Weighted clusters for the spin-1/2 Heisenberg model on a modulated honeycomb lattice, J = (0.2, 0.4, −1)

Spins 1/2 sit on an infinite honeycomb lattice with a periodic pattern of couplings. Its 2D cell has four sites (A1 to A4), and A2(1,0) is A2 shifted by (1,0) cells. Each cell's six bonds form three symmetry classes:
class 1, J₁ = 0.2: A1–A2, A3–A4 (making dimers)
class 2, J₂ = 0.4: A1–A2(1,0), A3–A4(−1,0) (making dimers)
class 3, J₃ = −1: A1–A4(0,−1), A2–A3 (making dimers)
H = Σ J Sᵢ·Sⱼ counts each bond once, with ħ = 1. Bound the ground-state energy per site, e.

Bounds are rounded outwards (lower ones down, upper ones up). Unless stated otherwise, gaps and percentages come from the printed numbers.

Let c₁, c₂, c₃ be the means of ⟨S·S⟩ over each class. Then e = 0.1 c₁ + 0.2 c₂ − 0.5 c₃. Adding angular momenta shows c₂ ≥ −3/4 on a bond, −c₃ ≥ −1/4 on a bond and c₁ + c₂ ≥ −1 on a two-arm star (A1, A2, A2(1,0)). Multiplying by 0.1, 0.5 and 0.1 and summing gives e ≥ −0.3000.

Any state bounds e from above. These repeat a unit along the given cell vectors, perhaps with commuting or disjoint gates on top, so that interval arithmetic can evaluate them on the infinite lattice.
optimized unit | repeated by | e ≤
four unentangled spins | (1,0) (0,1) | −0.2 + 10⁻⁶
four spins with 6 commuting gates exp(−iθSᶻSᶻ), one a bond, in local axes | (1,0) (0,1) | −0.2197
one 16-site cluster | (2,0) (0,2) | −0.2242
one 16-site cluster joined by four 4-site gates | (2,0) (1,−2) | −0.2283

For Anderson's cluster bound, spread one cell's total couplings, 0.4 for c₁, 0.8 for c₂ and −2 for c₃, over the matching terms in a cluster, to make an operator W. Averaged over its symmetry copies, ⟨W⟩ = 4e in the ground state, so e ≥ λ/4 for its lowest eigenvalue λ. The weights can be tuned, and other terms added with weights that cancel over equivalent places, since neither changes that average. These are five of 46 clusters tried with tuned weights, each the best trade-off of bound and simplicity in its size range, except IV, picked as a weaker contrast:
I, a class-3 bond with its four neighbours: A1, A4(0,−1), A2, A3(0,−1), A2(1,0), A3(1,−1)
II, a class-3 bond with its four neighbours and two further sites: A1, A4(0,−1), A2, A3(0,−1), A2(1,0), A3(1,−1), A3(1,0), A2(1,−1)
III, A1 with its three neighbours and seven further sites: A1, A4(0,−1), A2, A2(1,0), A3(0,−1), A3(1,−1), A1(−1,0), A1(1,0), A3, A3(1,0), A2(1,−1)
IV, a class-2 bond with its four neighbours and six further sites: A1, A2(1,0), A2, A1(1,0), A3(1,0), A4(0,−1), A4, A3(1,−1), A3, A4(1,−1), A3(0,−1), A4(1,0)
V, A1 with its three neighbours and nine further sites: A1, A4(0,−1), A2, A2(1,0), A3(0,−1), A3(1,−1), A1(−1,0), A1(1,0), A3, A3(1,0), A4(−1,−1), A4, A2(1,−1)

The table has certified lower bounds on e, with the number of free weights in brackets. The gap is from a row's best bound to the best trial state's energy, relative to that energy's magnitude, 0.2283.
cluster | sites | bonds by class | equal weights | tuned weights | added pair terms | added four-site terms | gap | seconds
I | 6 | 2+2+1 | −0.2519 | none free | −0.2517 (1) | none free | 10% | <0.1
II | 8 | 2+2+3 | −0.2463 | −0.2444 (1) | −0.2418 (3) | none free | 5.9% | 0.1
III | 11 | 3+3+4 | −0.2513 | −0.2427 (7) | −0.2387 (33) | not run | 4.6% | 0.8
IV | 12 | 6+3+4 | −0.2538 | −0.2437 (4) | −0.2413 (16) | not run | 5.7% | 0.5
V | 13 | 4+5+5 | −0.2485 | −0.2411 (11) | −0.2376 (52) | not run | 4.1% | 7
On V, tuned weights close 37% of the gap from −0.2485 and added pair terms 17%. The 11 sites of III beat the 12 of IV by 0.0026.

Number the sites of V from 1 to 13. Each row's terms share its weight evenly.
for | terms | equal weight | mean in a ground state of that W | tuned weight
c₁ | 1–3 | 0.1 | −0.295 | 0.21
c₁ | 2–5 | 0.1 | −0.236 | 0.13
c₁ | 4–8 | 0.1 | −0.489 | 0.05
c₁ | 9–12 | 0.1 | −0.358 | 0.01
c₂ | 1–4 | 0.16 | −0.396 | 0.36
c₂ | 2–6 | 0.16 | −0.495 | 0.25
c₂ | 3–7 | 0.16 | −0.509 | 0.1
c₂ | 5–11 | 0.16 | −0.592 | 0.05
c₂ | 10–12 | 0.16 | −0.538 | 0.04
c₃ | 1–2 | −0.4 | 0.222 | −0.96
c₃ | 3–9 | −0.4 | 0.233 | −0.14
c₃ | 4–10 | −0.4 | 0.218 | −0.47
c₃ | 6–13 | −0.4 | 0.239 | −0.27
c₃ | 7–11 | −0.4 | 0.215 | −0.16
Equal weights let c₂ be −0.592 on 5–11 but −0.396 on the equivalent 1–4. Tuning gives these two terms the weights 0.050 and 0.36, and both means become −0.484 in a mixture of the tuned W's lowest states. For total Sᶻ = 1/2, 3/2, 5/2, 7/2, 9/2, W's lowest levels are −0.9644, −0.9504, −0.9206, −0.8779, −0.8168, and no other sector goes below the least of them. With these rounded weights, interval Cholesky factorization proves W ≥ −0.9644, so e ≥ −0.2411.

That optimum still tells apart operators that the lattice makes equivalent. Added terms equalize the sets (a), (b) and (c) in turn, each the best of up to four tried, using eight of the 41 further free weights.
set | added terms | mean just before its turn | weight
(a) | S·S on 1–5 | −0.234 | 0.06
(a) | S·S on 1–9 | −0.196 | 0.07
(a) | S·S on 2–3 | −0.239 | −0.04
(a) | S·S on 3–12 | −0.225 | 0
(a) | S·S on 6–8 | −0.271 | −0.01
(a) | S·S on 8–10 | −0.346 | −0.08
(b) | S·S on 1–13 | −0.219 | 0.09
(b) | S·S on 2–10 | −0.261 | −0.08
(b) | S·S on 9–11 | −0.273 | −0.01
(c) | S·S on 2–9 | −0.245 | 0.01
(c) | S·S on 8–13 | −0.377 | −0.01
The 14 earlier weights are now 0.22, 0.05, 0.12, 0.01, 0.56, 0.11, 0.07, 0.03, 0.03, −0.96, −0.04, −0.89, −0.02, −0.09. With this rounding, W ≥ −0.9562, so e ≥ −0.2391, a gain of 0.002. With unrounded weights, the three steps bring 65.4%, 23.3% and 11.3% of the gain. The table's −0.2376 comes from a separate certificate, with all 52 free weights tuned to seven decimals.

The best lower bound is the table's entry for V with added pair terms, whose certificate isn't printed. So −0.2376 ≤ e ≤ −0.2283, which is 0.0283 to 0.0376 below the unentangled state's −0.2. Quantum Monte Carlo on 960 sites at temperature 1/40 gives an uncertified −0.2308 ± 0.0001, 73% of the way from the lower bound to the upper.
uncertified mean | optimum of cluster V | best trial state | difference × coefficient in e
c₁ | −0.2904 | −0.2501 | 0.0040
c₂ | −0.4787 | −0.4660 | 0.0025
c₃ | 0.2255 | 0.2202 | 0.0027
The last column adds up to 0.0092, which differs from cluster V's gap of 0.0093 owing to rounding.

Retuning cluster V, without added terms, at other values of J₁ gives these bounds, beside its uncertified means:
J₁ | e ≥ | c₁ | c₂ | c₃
−0.4 | −0.2560 | 0.22 | −0.48 | 0.23
−0.2 | −0.2353 | 0.19 | −0.52 | 0.23
0 | −0.2206 | 0.02 | −0.57 | 0.21
0.4 | −0.2791 | −0.43 | −0.41 | 0.22
0.6 | −0.3256 | −0.50 | −0.35 | 0.21
1 | −0.4385 | −0.62 | −0.21 | 0.17
Used as a trial state at another J₁, the original ground state has energy e + (0.5 c₁)(J₁ − 0.2), which can't be below that row's bound. Since e ≤ −0.2283, J₁ = 0.6 gives c₁ ≥ (−0.3256 + 0.2283)/0.2 ≥ −0.487 and J₁ = 0 gives c₁ ≤ (−0.2206 + 0.2283)/(−0.1) ≤ −0.077.